Bounds on the lowest ²Eu and ⁴Eu levels of HeH₄³⁺ (centred square, R = 3 bohr)

Three electrons move in the continuum around fixed nuclei: H(1), H(2), H(3) and H(4) go round a square, at a distance R from He at its centre, where R = 3. In atomic units Ĥ = h₁ + h₂ + h₃ + 1/r₁₂ + 1/r₁₃ + 1/r₂₃, with h = −∇²/2 − 2/r_He − 1/r_H(1) − 1/r_H(2) − 1/r_H(3) − 1/r_H(4). Energies omit the nuclear repulsion, 4·2/3 + 4·1/4.243 + 2·1/6 ≈ 3.943. The point group is D4h, with He at (0, 0, 0) and H(1) at (3.00, 0, 0) and the others placed by symmetry. In each of the sectors ²Eu (transforming like x) and ⁴Eu, the levels are E₀ ≤ E₁ ≤ …, with each multiplet counted once. Enclose E₀.

Bounds are rounded outwards (lower ones and ρ down, upper ones up). Percentage gaps come from the printed numbers.

The simplest bound unites the centres. With the hydrogen-like g_A = −∇²/2 − 6/r_A, h = (1/3)g_He + (1/6)g_H(1) + (1/6)g_H(2) + (1/6)g_H(3) + (1/6)g_H(4), so dropping the repulsion and filling each g's shells gives at least −40.5 for doublets (1s² 2s) and −27 for quartets (1s 2s 2p). The states of h below −0.77 are counted by the eigenvalues above 1 of its Birman–Schwinger kernel. Expanding that in 1925 Sturmians, with a bound on the rest, shows that eigenvalue number 31 is at most 0.985, so there are only 30: 6×a₁g + 5×eu + 2×b₁g + 3×a₂u + 2×b₂g + 2×eg + b₂u + b₁u + a₂g. Gaussian orbitals |i⟩ approximate those, and a₂u + b₁g + 2×a₁g + eu more allow for correlation. Bounds on their residuals prove h ≥ Σ eᵢ|i⟩⟨i| − 0.77(1 − P), where P projects on all 36. These are the main ones used below, with their radius about the centre of charge, their mean inverse distance from each kind of centre (which shows where they sit) and their e:

orbital | √⟨r²⟩ | ⟨1/r_He⟩ | ⟨1/r_H(1)⟩ | e
1a₁g | 0.868 | 2.00 | 0.33 | −3.336
1eu | 2.55 | 0.49 | 0.40 | −1.940
2a₁g | 2.80 | 0.53 | 0.41 | −1.898
1b₁g | 3.08 | 0.36 | 0.46 | −1.733
1a₂u | 2.2 | 0.60 | 0.30 | −1.679
2eu | 3.0 | 0.50 | 0.40 | −1.375
1b₂g | 3.2 | 0.37 | 0.31 | −1.342
3eu | 4.0 | 0.31 | 0.29 | −1.104
4eu | 4.3 | 0.27 | 0.25 | −0.918

Without repulsion a configuration has its bare energy, the sum of its e. Bazley's projection restores part of the repulsion: by Cauchy–Schwarz, 1/r₁₂ is at least the operator that is (Q r₁₂ Q)⁻¹ on a set Q of orbital pairs and 0 elsewhere. One use of it is to split Ĥ into pairs, as half the sum of hᵢ + hⱼ + 2/rᵢⱼ. Each term is then above −4.508 (³A₁g) as a triplet and −4.854 (¹A₁g) as a singlet. That gives (3/4)(−4.508 − 4.854) ≥ −7.022 for doublets, which have on average 3/2 pairs of each kind, and (3/2)(−4.508) ≥ −6.762 for quartets, whose three pairs are all triplets. With the three projected repulsions kept together, a state with an electron outside P is only known to lie above the other two electrons' bound plus that electron's −0.77. That is a ceiling on the bounds, at −5.662 − 0.77 = −6.432 for doublets and −4.870 − 0.77 = −5.640 for quartets. With all pairs in Q, the sectors with the lowest bounds are:

sector | lowest configuration | bare | configurations | E₀ ≥
²Eu | (1a₁g)² 1eu | −3.336 − 3.336 − 1.940 = −8.612 | 2110 | −6.835
²A₁g | (1a₁g)² 2a₁g | −3.336 − 3.336 − 1.898 = −8.570 | 1182 | −6.815
²B₁g | (1a₁g)² 1b₁g | −3.336 − 3.336 − 1.733 = −8.405 | 1081 | −6.737
²A₂u | (1a₁g)² 1a₂u | −3.336 − 3.336 − 1.679 = −8.351 | 1006 | −6.477
²B₂g | (1a₁g)² 1b₂g | −3.336 − 3.336 − 1.342 = −8.014 | 1016 | ceiling
⁴Eu | 1a₁g 1eu 2a₁g | −3.336 − 1.940 − 1.898 = −7.174 | 950 | −6.168
⁴A₂g | 1a₁g (1eu)² | −3.336 − 1.940 − 1.940 = −7.216 | 474 | −6.132
⁴B₁g | 1a₁g 2a₁g 1b₁g | −3.336 − 1.898 − 1.733 = −6.967 | 472 | −6.009
⁴A₂u | 1a₁g 2a₁g 1a₂u | −3.336 − 1.898 − 1.679 = −6.913 | 441 | −5.796
⁴Eg | 1a₁g 1eu 1a₂u | −3.336 − 1.940 − 1.679 = −6.955 | 850 | −5.793

The next bare energies in ²Eu are (1a₁g)² 2eu at −8.047, (1a₁g)² 3eu at −7.776 and (1a₁g)² 4eu at −7.590. The next bare energies in ⁴Eu are 1a₁g 1eu 1b₁g at −7.009, 1a₁g 1eu 1b₂g at −6.618 and 1a₁g 2a₁g 2eu at −6.609. With Q limited to pairs of the lowest orbitals (33 s in all), the ceiling and the first two levels' bounds are:

orbitals | ²Eu ceiling | E₀ ≥ | E₁ ≥ | ⁴Eu ceiling | E₀ ≥ | E₁ ≥
3 | −6.528 | −7.134 | −6.918 | −6.005 | −6.790 | −6.625
4 | −6.509 | −7.115 | −6.905 | −5.840 | −6.622 | −6.446
5 | −6.509 | −7.115 | −6.902 | −5.786 | −6.263 | −6.253
8 | −6.502 | −6.909 | −6.837 | −5.648 | −6.221 | −6.198
12 | −6.490 | −6.896 | −6.825 | −5.647 | −6.186 | −6.048
17 | −6.482 | −6.887 | −6.631 | −5.643 | −6.177 | −6.043
30 | −6.478 | −6.880 | ceiling | −5.642 | −6.174 | −6.035
32 | −6.469 | −6.872 | ceiling | −5.641 | −6.174 | −6.035
36 | −6.432 | −6.835 | ceiling | −5.640 | −6.168 | −6.033

For a normalized ψ of K symmetrized correlated Gaussians, λ = ⟨Ĥ⟩ is an upper bound and r = (Ĥ − λ)ψ is the residual. If λ < ρ ≤ E₁, then (Ĥ − E₀)(Ĥ − ρ) ≥ 0, which gives Temple's E₀ ≥ λ − ‖r‖²/(ρ − λ). Even with half its kinetic energy, h is certified to stay above −6.7. So with T the electrons' kinetic energy and any s > 0, Ĥ + c ≥ (T + s)/2 for c = 20.1 + s/2. Dividing the product by Ĥ + c discounts the residual's short wavelengths, and gives the weighted bound E₀ ≥ λ − μ(ρ + c)/(ρ − λ) for a certified μ ≥ 2⟨r|(T + s)⁻¹|r⟩. Both norms are rounded up far enough to cover the rounding of λ.

²Eu has ρ = −6.432, s = 5 and c = 22.6:

K | λ | ‖r‖² | μ | Temple's bound | weighted bound | seconds
2 | −6.575 | 6.65 | 0.195 | −53.1 | −28.623 | 0.1
4 | −6.672 | 5.05 | 0.0951 | −27.8 | −13.079 | 0.3
8 | −6.710 | 3.90 | 0.0416 | −20.8 | −9.130 | 0.7
16 | −6.729 | 2.43 | 0.0173 | −14.92 | −7.671 | 2.1
32 | −6.738 | 1.43 | 0.00609 | −11.42 | −7.060 | 7.5
64 | −6.7417 | 0.772 | 0.00182 | −9.24 | −6.8368 | 29
128 | −6.7425 | 0.434 | 0.000458 | −8.15 | −6.7664 | 120

In the last row ρ − λ = 0.3105, so the weighted bound subtracts 0.000458·16.168/0.3105 ≤ 0.0239.

⁴Eu has ρ = −6.033, s = 5 and c = 22.6:

K | λ | ‖r‖² | μ | Temple's bound | weighted bound | seconds
2 | −5.970 | 5.39 | 0.182 | no bound | no bound | 0.1
4 | −6.076 | 3.89 | 0.0661 | −96.6 | −31.543 | 0.3
8 | −6.108 | 3.17 | 0.0369 | −48.4 | −14.259 | 0.8
16 | −6.135 | 1.97 | 0.0183 | −25.5 | −9.108 | 2.5
32 | −6.145 | 1.26 | 0.00660 | −17.4 | −7.122 | 8.1
64 | −6.148 | 0.812 | 0.00183 | −13.21 | −6.412 | 30
128 | −6.1492 | 0.423 | 0.000483 | −9.79 | −6.2181 | 120

In the last row ρ − λ = 0.1162, so the weighted bound subtracts 0.000483·16.567/0.1162 ≤ 0.0689.

Here are the lower bounds together. In brackets is each one's gap to the best upper bound, relative to the ionization energy (the ion's ground energy, from a separate trial function, less this level's upper bound: −5.577 + 6.742 = 1.165 for ²Eu) and the mean electron repulsion (0.935 for ⁴Eu).

method | ²Eu | ⁴Eu
united centres | −40.5 (2898%) | −27 (2230%)
bare | −8.612 (160%) | −7.174 (110%)
pairs | −7.022 (24%) | −6.762 (66%)
Bazley, 36 orbitals | −6.835 (7.9%) | −6.168 (2.0%)
Temple | −8.15 (121%) | −9.79 (389%)
weighted | −6.7664 (2.1%) | −6.2181 (7.4%)
E₀ ∈ | [−6.7664, −6.7425] | [−6.168, −6.1492]

⁴Eu − ²Eu is in [0.5745, 0.6172], and the first row whose bound on ⁴Eu proves that order is "Bazley, 36 orbitals". Adding at least 3.942 for the centres puts ²Eu above −2.825, at least 0.522 above separated ground-state He + H + H⁺ + H⁺ + H⁺ (at most −(2 − 5/16)² − 1/2 ≤ −3.347, by a screened 1s² trial function). Adding at least 3.942 for the centres puts ⁴Eu above −2.226, at least 0.774 above separated ground-state He⁺ + H + H + H⁺ + H⁺ (−2 − 1/2 − 1/2 = −3). With only ²A₁g ≥ −6.815 from Bazley's projection, this does not prove ²Eu to be the lowest doublet. The lowest quartet is ⁴Eu, as the same methods give ⁴A₂g ≥ −6.132, ⁴B₁g ≥ −6.009, ⁴A₂u ≥ −5.796 and at least −5.793 in every other sector. The last trial functions have these means, which are not bounds (Σ runs over the electrons or their pairs, and equivalent centres are averaged):

state | kinetic energy | r₁₂ | Σ1/rᵢⱼ | Σ1/r_He | Σ1/r_H(1)
²Eu | 3.358 | 2.69 | 1.593 | 3.660 | 1.093
⁴Eu | 3.202 | 3.79 | 0.935 | 2.803 | 1.170